The best shape of cluster for the Hubbard model with exchange on the square lattice with flux π at n = 1/4

Spin-½ electrons move on an infinite two-dimensional lattice with sites A and B in each cell. Each cell's bonds, with the far end's cell offset in brackets, are of two types:
  α: A–B, B–A(1,0), with t = 1
  β: A–A(0,1), with t = 1; B–B(0,1), with t = −1
Each site has four bonds.

  H = Σ_bonds [−t T_ij + J S_i·S_j] + Σ_sites U d_i,

with T_ij = Σ_σ (c†_iσ c_jσ + h.c.), n_i = n_i↑ + n_i↓, d_i = n_i↑ n_i↓ and S_i the spin at i. Here J = 0.5 and U = 6. There are n = 1/4 electrons per site, or 1/2 per cell, and e is the ground-state energy per site.

Which of these clusters of six sites gives the highest lower bound on e? Sites are named by position, so B10 is site B of cell (1,0).
  (a) A00 B00 A01 A10 B10 A20
  (b) A00 B00 B01 A11 A12 B12
  (c) A01 B01 A10 A11 B11 A12
  (d) A01 B01 A02 B02 A10 A11
  (e) A00 B00 A01 B01 A02 A10
  (f) A00 A01 B01 A02 B02 B03
  (g) A00 B00 A01 B01 B02 A11
  (h) A00 B00 A01 B01 A02 B02
  (i) A00 B00 A01 B01 A10 A11

Bounds are rounded outwards (lower ones down, upper ones up), and a tiny safety margin can shift even round values. Gaps come from the printed numbers.

Averaging a ground state over the lattice's symmetries keeps its energy and gives equivalent terms equal means. All sites are equivalent. Symmetries may change signs of c, so within a type a hopping on a bond of opposite t counts with a minus sign. So if a cluster operator h has the same total coefficient, for each type of term, as one cell of H − μ Σ n_i, then 2e − 0.5μ = ⟨h⟩, which is at least the lowest level λ of h over all sectors of particle number and Sᶻ. Each bound has its own best μ, and a cluster's means refer to a mixture of the lowest states of h with the right density. A cell has two α bonds and two β bonds, so with the sites numbered as listed, equal weights are:
cluster | bonds | shape | weight of a bond (α, β) | of a site
(a) | α 12 24 45 56, β 13 | path | 1/2, 2 | 1/3
(b) | α 12 34 56, β 23 45 | path | 2/3, 1 | 1/3
(c) | α 12 24 45, β 34 46 | tree | 2/3, 1 | 1/3
(d) | α 12 26 34, β 13 24 56 | 4-ring, two dangling sites | 2/3, 2/3 | 1/3
(e) | α 12 26 34, β 13 24 35 | 4-ring, two dangling sites | 2/3, 2/3 | 1/3
(f) | α 23 45, β 12 24 35 56 | 4-ring, two dangling sites | 1, 1/2 | 1/3
(g) | α 12 34 46, β 13 24 45 | 4-ring, two dangling sites | 2/3, 2/3 | 1/3
(h) | α 12 34 56, β 13 24 35 46 | two 4-rings | 2/3, 1/2 | 1/3
(i) | α 12 25 34 46, β 13 24 56 | two 4-rings | 1/2, 2/3 | 1/3

Upper bounds come from trial states. Uncorrelated sites, filled at random so as to minimize just the on-site terms, have energy 0. A Hartree–Fock state (local spins up to 0.12, a net spin of 0.12 per site) gives e ≤ −0.5793. Separate strips holding 7/8 of the bonds, in matrix-product states of bond dimension 50, give e ≤ −0.5663. A gap is the distance from a lower bound to −0.5793, relative to the energy 0.5793 gained over the uncorrelated sites.

Each bound is at its best μ. N lists the particle numbers in one optimal mixture, with uncertified probabilities.
cluster | equal weights | optimized weights | gap | N | seconds
(a) | −1.4596 | −0.9784 | 69% | 1 (0.50), 2 (0.50) | 0.5
(b) | −1.0859 | −0.9740 | 68% | 1 (0.50), 2 (0.50) | 0.4
(c) | −1.2263 | −0.9717 | 68% | 1 (0.50), 2 (0.50) | 0.5
(d) | −0.8693 | −0.7055 | 22% | 1 (0.52), 2 (0.46), 3 (0.02) | 0.4
(e) | −0.8593 | −0.7051 | 22% | 1 (0.50), 2 (0.50) | 0.3
(f) | −0.9165 | −0.7052 | 22% | 1 (0.50), 2 (0.50) | 0.4
(g) | −0.9310 | −0.7047 | 22% | 1 (0.50), 2 (0.50) | 0.4
(h) | −0.7212 | −0.6999 | 21% | 1 (0.50), 2 (0.50) | 0.2
(i) | −0.7212 | −0.6999 | 21% | 1 (0.50), 2 (0.50) | 0.2

Clusters (h) and (i) tie for best either way. Here a cluster with more bonds always gives the better optimized bound. Reweighting helps (a) most, by 0.4812.

The weights of (a), at μ = −3.72, round to
  h = −0.61 T_12 − 0.61 T_24 − 0.51 T_45 − 0.27 T_56 − 2 T_13 + 0.4 S_1·S_2 + 0.23 S_2·S_4 + 0.22 S_4·S_5 + 0.15 S_5·S_6 + S_1·S_3 + 2.93 d_1 + 2.74 d_2 + 1.58 d_3 + 2.52 d_4 + 1.7 d_5 + 0.53 d_6 + 2.52 n_1 + 1.09 n_2 + 1.94 n_3 + 0.98 n_4 + 0.68 n_5 + 0.23 n_6.
With 0, 1, 2, … electrons the lowest levels are about 0.00, −0.096, −0.098, 0.08, 0.39, 1.16, 2.08, 3.57, 6.06, 9.82, 14.08, 20.08, 26.88. The proved minimum gives e ≥ [−0.0977 − 3.72 × 0.5]/2 ≥ −0.9789. A separate certificate, not shown, has less rounded coefficients, and its own minimum over all particle numbers gives −0.9784.

For (h), at μ = −2.74, h is the sum over rows of the coefficient times the average of the operators.
operators | equal share | mean at equal shares (uncertified) | optimized coefficient, rounded
T_ij on α bonds, total −2:
  T_12, T_56 | 2/3 | 0.26 | −1.01
  T_34 | 1/3 | 0.51 | −0.99
T_ij on β bonds, total −2:
  T_13, T_35 | 1/2 | 0.39 | −1
  −T_24, −T_46 | 1/2 | 0.39 | −1
d_i, total 12:
  d_1, d_5 | 1/3 | 0.00 | 4
  d_2, d_6 | 1/3 | 0.00 | 4
  d_3 | 1/6 | 0.00 | 2
  d_4 | 1/6 | 0.00 | 2
S_i·S_j on α bonds, total 1:
  S_1·S_2, S_5·S_6 | 2/3 | 0.004 | 0.46
  S_3·S_4 | 1/3 | 0.02 | 0.54
S_i·S_j on β bonds, total 1:
  S_1·S_3, S_3·S_5 | 1/2 | 0.01 | 0.52
  S_2·S_4, S_4·S_6 | 1/2 | 0.01 | 0.48
n_i, total 5.48:
  n_1, n_5 | 1/3 | 0.19 | 1.37
  n_2, n_6 | 1/3 | 0.19 | 1.37
  n_3 | 1/6 | 0.37 | 1.37
  n_4 | 1/6 | 0.37 | 1.37
The levels are about 0.000, −0.030, −0.030, 0.11, 0.43, 1.12, 2.01, 4.67, 7.52, 10.81, 14.20, 18.39, 22.96. The proved minimum gives e ≥ [−0.0301 − 2.74 × 0.5]/2 ≥ −0.7001. A separate certificate with less rounded coefficients gives −0.6999. Equal weights let ⟨T_34⟩ exceed ⟨T_12⟩ by 0.25, and the optimum brings both to about 0.35.

The gap 0.1206 of (h) splits among the terms of H by the difference of their uncertified means (each T as on the first bond of its type):
term | coefficient per site | mean in the bound | in the best trial state | part of the gap
T_ij on α bonds | −1 | 0.3530 | 0.2947 | 0.0583
T_ij on β bonds | −1 | 0.3540 | 0.2948 | 0.0592
Three smaller terms, not listed, make up 0.0031.

Two shapes can share H, each adding its own λ. Pairing (h) with (a), (b), (c), (d), (e), (f), (g) or (i) gains nothing at this precision.

Result: −0.6999 ≤ e ≤ −0.5793, a gap of 21%. The lower bound comes from the separate certificate for cluster (h).

With U and J set to zero, the optimized bounds become (a) −1.0001, (b) −1.0001, (c) −1.0001, (d) −0.7072, (e) −0.7072, (f) −0.7072, (g) −0.7072, (h) −0.7072 and (i) −0.7072, so now (d), (e), (f), (g), (h) and (i) tie for best.